Two electrons and a fixed charge of −0.5 in a trap, lowest ¹Pᵉ state: finding a lower bound with a short, complete proof

Electrons 1 and 2 move around a fixed centre of charge −0.5. Their distances from it are a and b, and from each other u, and ∇ acts on the coordinates of both. A harmonic trap of frequency 3 pulls both towards the centre. E is the lowest level with orbital angular momentum 1 and even parity whose spatial wave function is symmetric in 1 and 2. In atomic units
  H = −∇²/2 + V, with V = 1/(2a) + 1/(2b) + 1/u + 9a²/2 + 9b²/2.
A large variational calculation gives E ≈ 22.9427 (computed). The task is to prove a lower bound without a basis set, and to find an upper bound.

Use Hylleraas's coordinates s = a + b, t = a − b and u. Let p = ab, and let c = (a² + b² − u²)/(2ab) be the cosine of the angle at the centre. So V = 1/u + s/(2p) + 9s²/4 + 9t²/4, and the configurations are |t| ≤ u ≤ s. The Cartesian coordinates x₁, y₁, x₂, y₂ are measured from the centre. The lowest state with angular momentum 0 about the z axis is unique and has no nodes beyond those that its symmetry forces, so it is χ times a function of s, t and u that is even in t, where χ = (x₁y₂ − y₁x₂)st. As ∇²χ = 0, ∇²(χf) = χΔf, where Δf = ∇²f + 2∇χ·∇f/χ. Then
  |∇s|² = 2, |∇t|² = 2, |∇u|² = 2, ∇s·∇t = 0, ∇s·∇u = s(1 − c)/u, ∇t·∇u = t(1 + c)/u, Δs = 4/s + 4s/p, Δt = 4/t − 4t/p, Δu = 12/u.

The local energy of φ = χ exp(−S) is
  W = Hφ/φ = V + ΔS/2 − |∇S|²/2.
For any state ψ of this form, integration by parts gives ⟨ψ|H − W|ψ⟩ = ∫|∇ψ − ψ∇φ/φ|²/2 ≥ 0, so E ≥ inf W (Barta's inequality). Here S must be finite inside the region. It may have cusps, but no kink across a surface, which would add a delta function to W. To be checked by hand, the proof must be short, so allow at most 65 terms in the numerator of W minus a constant, as one fraction in s, t and u. Limits are for ε → 0⁺. Proved bounds are rounded outwards.

A beam search adds simple terms to S one at a time, within that limit, with constants sized from the variational calculation. At each step it keeps up to three forms of S, judged by their gap to the computed E and the length of the numerator, and in all it tries about 260. The steps below retrace the start of the winning form, and show in hindsight that all but the last fall short of the final bound. Each new term is compared with others that are picked afterwards, from those that do clearly worse, or from the best few of those that are too long for the search.

Start with S = αs + β(a² + b²), for which
  W = 2α/s + 1/u + 10β + 2βa/s + 2βa/t + 2βb/s − 2βb/t + (4α + 1)s/(2p) + 9s²/4 + 9t²/4 − (α + βa + βb)² − (βa − βb)².
A search over simple configurations finds a few that bound inf W from above.
  At s = 2/ε, t = 0, u = 1/ε (both far away, 60° apart as seen from the centre), ε²W tends to C₁ = 9 − 4β², which must not be negative.
  At s = 2, t = 0.5, u = 2 (in line on opposite sides of the centre), W is W₁ = −α² − 4αβ − 17β²/4 + 79α/15 + 14β + 2671/240.
So inf W ≤ W₁ + C₁/4 = −α² − 4αβ − 21β²/4 + 79α/15 + 14β + 3211/240, which is concave. Whatever the coefficients, that is at most 22.72.

Some candidates for a term γf, with all the coefficients optimized (computed):
  f | terms in the numerator | best γ | inf W
  t⁴/s³ | 18 | no gain (meaning under about 1% of what is left to gain)
  su²/(2 + s² + t²) | 111 | −0.072 | 22.81
  t²/(2 + s)³ | 52 | 0.81 | 22.70
  a²/(2 + a) + b²/(2 + b) | 86 | 0.19 | 22.72
  s²/(5 + s) | 30 | 0.22 | 22.65
  u | 14 | −0.081 | 22.77
Another candidate within the limit, ln(3 + s + u), does better at this step. But the winning form has f = u, for which Δf = 12/u, so that S = αs + β(a² + b²) + γu.
The winning form has two more terms, t²/s and ln(3 + u), which raise inf W to about 22.912 (computed). But no short proof is found beyond this step, so stop here.
This step's optimum has α ≈ −0.0952, β ≈ 1.50 and γ ≈ −0.0814. To leave room to round the coefficients, aim for E ≥ 22.75. The best bound proved along the way is E ≥ 22.88, with S = −11s/100 + 3(a² + b²)/2 − 2u/25 + 7t²/(200s), but its proof is not short enough to check by hand.

Round the coefficients to fractions one at a time, optimizing the rest again. Repeat with larger denominators, and keep the shortest proof found. With S = −s/12 + 3(a² + b²)/2 − u/12,
  ∂S/∂s = −1/12 + 3a/2 + 3b/2
  ∂S/∂t = 3a/2 − 3b/2
  ∂S/∂u = −1/12
  ΔS = −1/(3s) − 1/u + 30 + 6a/s + 6a/t + 6b/s − 6b/t − s/(3p)
Multiply W − 22.75 by D = 144su(s² − t²), which is positive, one part at a time:
  D(V − 22.75) = 144s³ + 288s²u − 144st² − 3276s³u + 3276st²u + 324s⁵u − 324st⁴u
  DΔS/2 = −72s³ − 120s²u + 72st² + 24t²u + 3024s³u − 3024st²u
  D|∇S|²/2 = su(18s − 1)²(s² − t²) − 2s²(18s − 1)(u² − t²) + 324st²u(s² − t²) − 36st²(s² − u²) + su(s² − t²)
    = 2s³u − 2s²t² + 2s²u² − 2st²u − 36s⁴u − 36s³u² + 36s²t²u + 36st²u² + 324s⁵u − 324st⁴u
  N = D(W − 22.75) = 72s³ + 168s²u − 72st² + 24t²u − 254s³u + 2s²t² − 2s²u² + 254st²u + 36s⁴u + 36s³u² − 36s²t²u − 36st²u²
W is lowest near s = 2.2, t = 0.01, u = 1.4, so try simple squares, including some that are small there, along with factors that can't be negative in any configuration, and choose among them by linear programming:
  N = 13s(7 − 5u)²(s² − t²)/9 + 17u(7 − 3s)²(s² − t²)/9 + 170u(2 − s)²(s² − t²)/9 + 2s(s − u)(su + t²) + (11 + su)(s − u)(s² − t²)/9 + 10s²u/9 + 1718t²u/9
In the final forms, every term is a product of squares and of factors that are nonnegative in the allowed ranges, so W ≥ 22.75 everywhere, and E ≥ 22.75.

For an upper bound, try ψ = χP exp(−S), with S = αs and P a polynomial. With the parameters optimized (computed), a constant polynomial gives 26.276. Add up to three more terms, one at a time, for as long as each closes at least 5% of the gap to the computed E and leaves the working short.
For the first of them, nine candidates are tried. The best, and a few of those that do clearly worse, would give:
  s²: 25.593
  t⁴: 25.548
  su: 25.619
  t²: 24.532
Keep t².
The other eight are tried for the next term, and are listed in the same way:
  st²: 24.282
  s²: 23.807
  s: 23.621
Keep s.
The other seven are tried for the next term, and are listed in the same way:
  su: 23.613
  t²u: 23.619
  s²: 23.561
Keep s².

Take S = 19s/5 and P = 8 + 3t² − 13s + 2s². By the variational principle E ≤ ⟨WP² + |∇P|²/2⟩/⟨P²⟩, where ⟨X⟩ is the mean of X with weight |χ|² exp(−2S). Here
  W = V + ΔS/2 − |∇S|²/2 = 38/(5s) + 1/u − 361/25 + 81s/(10p) + 9s²/4 + 9t²/4
  P² = 64 − 208s + 201s² + 48t² − 52s³ − 78st² + 4s⁴ + 12s²t² + 9t⁴
  |∇P|²/2 = 169 − 104s + 16s² + 36t²
The volume element times |χ|² is proportional to s²t²u(s² − t²)(s² − u²)(u² − t²), with t from 0 to u, u from 0 to s and s from 0 to ∞. Every integral is then a sum of ∫sˡtᵐuⁿ exp(−ks) = (l + m + n + 2)!/((m + 1)(m + n + 2)kˡ⁺ᵐ⁺ⁿ⁺³).
With the exact means, ⟨P²⟩ ≈ 43.8554 and ⟨WP² + |∇P|²/2⟩ ≈ 1033.84, which proves E ≤ 23.574.

Together, 22.75 ≤ E ≤ 23.574, a window of 0.824.